Bottom of the lowest band, from local energies, in a square lattice with plane group p4

A particle in the infinite continuum has H = −∇² + V, where

V = 0.6 C₁ − 0.4 C₂
C₁ = cos x + cos y
C₂ = cos(2x + y) + cos(x − 2y)

Lengths are in units of a/2π and energies of (2πħ/a)²/2m, for a square of side a. Reciprocal vectors G = (h, j) have integer entries, and |G|² = h² + j². Bound the least energy E₀, which is measured from V's mean.

Bounds are rounded outwards (lower ones down, upper ones up). Percentages come from the printed numbers.

Term by term V ≥ −(0.6×2 + 0.4×2) = −2, and subdividing the cell proves V ≥ v = −1.22. To improve on E₀ ≥ −1.22, write H = (∇ + ∇S)†·(∇ + ∇S) + ε, with S real and periodic. Here ε = V + ∇²S − |∇S|² is the local energy of exp(−S). The first term is nonnegative and annihilates exp(−S), so min ε ≤ E₀ ≤ max ε (Barta).

Build S from C₁ and C₂. Each symmetrized wave C below has −∇²C = tC, so its coefficient in ∇Cᵢ·∇Cⱼ is that in CᵢCⱼ times (tᵢ + tⱼ − t)/2.

wave | t | size at most
C₁ | 1 | 2
C₂ | 5 | 2
C₃ = cos x cos y | 2 | 1
C₄ = cos 2x + cos 2y | 4 | 2
C₅ = cos 2x cos 2y | 8 | 1
C₆ = cos(3x + y) + cos(x − 3y) | 10 | 2
C₇ = cos(3x − y) + cos(x + 3y) | 10 | 2
C₈ = cos(4x + 2y) + cos(2x − 4y) | 20 | 2

C₁² = 1 + 2 C₃ + (1/2) C₄, so |∇C₁|² = 1 − (1/2) C₄
C₁C₂ = C₃ + (1/2) C₄ + C₅ + (1/2) C₆, so ∇C₁·∇C₂ = 2 C₃ + (1/2) C₄ − C₅ − C₆
C₂² = 1 + C₇ + (1/2) C₈, so |∇C₂|² = 5 − (5/2) C₈

For S = s₁C₁ + s₂C₂, ε has mean −s₁² − 5 s₂², and its terms include C₁ times 0.6 − s₁ and C₂ times −0.4 − 5 s₂.

The coefficients 0.6 and −0.08 would make ∇²S cancel V. Tuned for a term-by-term estimate, S = 0.26 C₁ − 0.08 C₂ gives
ε = −0.0996 + 0.34 C₁ + 0.0832 C₃ + 0.0546 C₄ − 0.0416 C₅ − 0.0416 C₆ + 0.016 C₈.
The waves add up to at most 1.0292 in size, so E₀ ≥ −1.129.

Tuned for the true minimum, S = 0.32 C₁ − 0.069 C₂ gives
ε = −0.126205 + 0.28 C₁ − 0.055 C₂ + 0.08832 C₃ + 0.07328 C₄ − 0.04416 C₅ − 0.04416 C₆ + 0.0119025 C₈.
At (π, π), ε ≈ −0.450, and subdivision proves −0.452 ≤ ε ≤ 0.46 everywhere.

Since min ε is concave in S, it can be maximized numerically, and then proved by subdivision. The listed waves join S in order of their terms' sizes in the last ε above. The shortfall is measured from the upper end of −0.318173 ≤ E₀ ≤ −0.318172, which Ritz's method and a Schur complement give in 448 fully symmetric functions (the ground state is positive, so it has that symmetry).

waves in S | rounded coefficients of C₁, C₂ | E₀ ≥ | relative shortfall | time
C₁ and C₂ | 0.32, −0.068 | −0.452 | 42% | 25 ms
+ C₃, C₄ | 0.40, −0.067 | −0.413 | 30% | 37 ms
+ C₅, C₆, C₇, C₈ | 0.46, −0.076 | −0.354 | 11% | 77 ms
+ 8 more from the previous row's ε | 0.51, −0.073 | −0.3268 | 2.7% | 0.2 s
+ 16 more from the previous row's ε | 0.53, −0.073 | −0.31882 | 0.20% | 0.7 s

The dual of the first row minimizes the energy over densities subject only to the uncertainty relation ⟨−∇²⟩ ≥ (1/4) ⟨C₁⟩²/⟨1 − (1/2) C₄⟩ and those for other mixtures of C₁ and C₂. These means are uncertified:

mean of | relaxed density | ground state
C₁ | −0.94 | −0.83
C₂ | 0.15 | 0.10
−∇² | 0.17 | 0.22

Second-order perturbation theory gives −0.6²×1/1 − 0.4²×1/5 ≈ −0.3920, which is provably too low, by about 23% of |E₀|.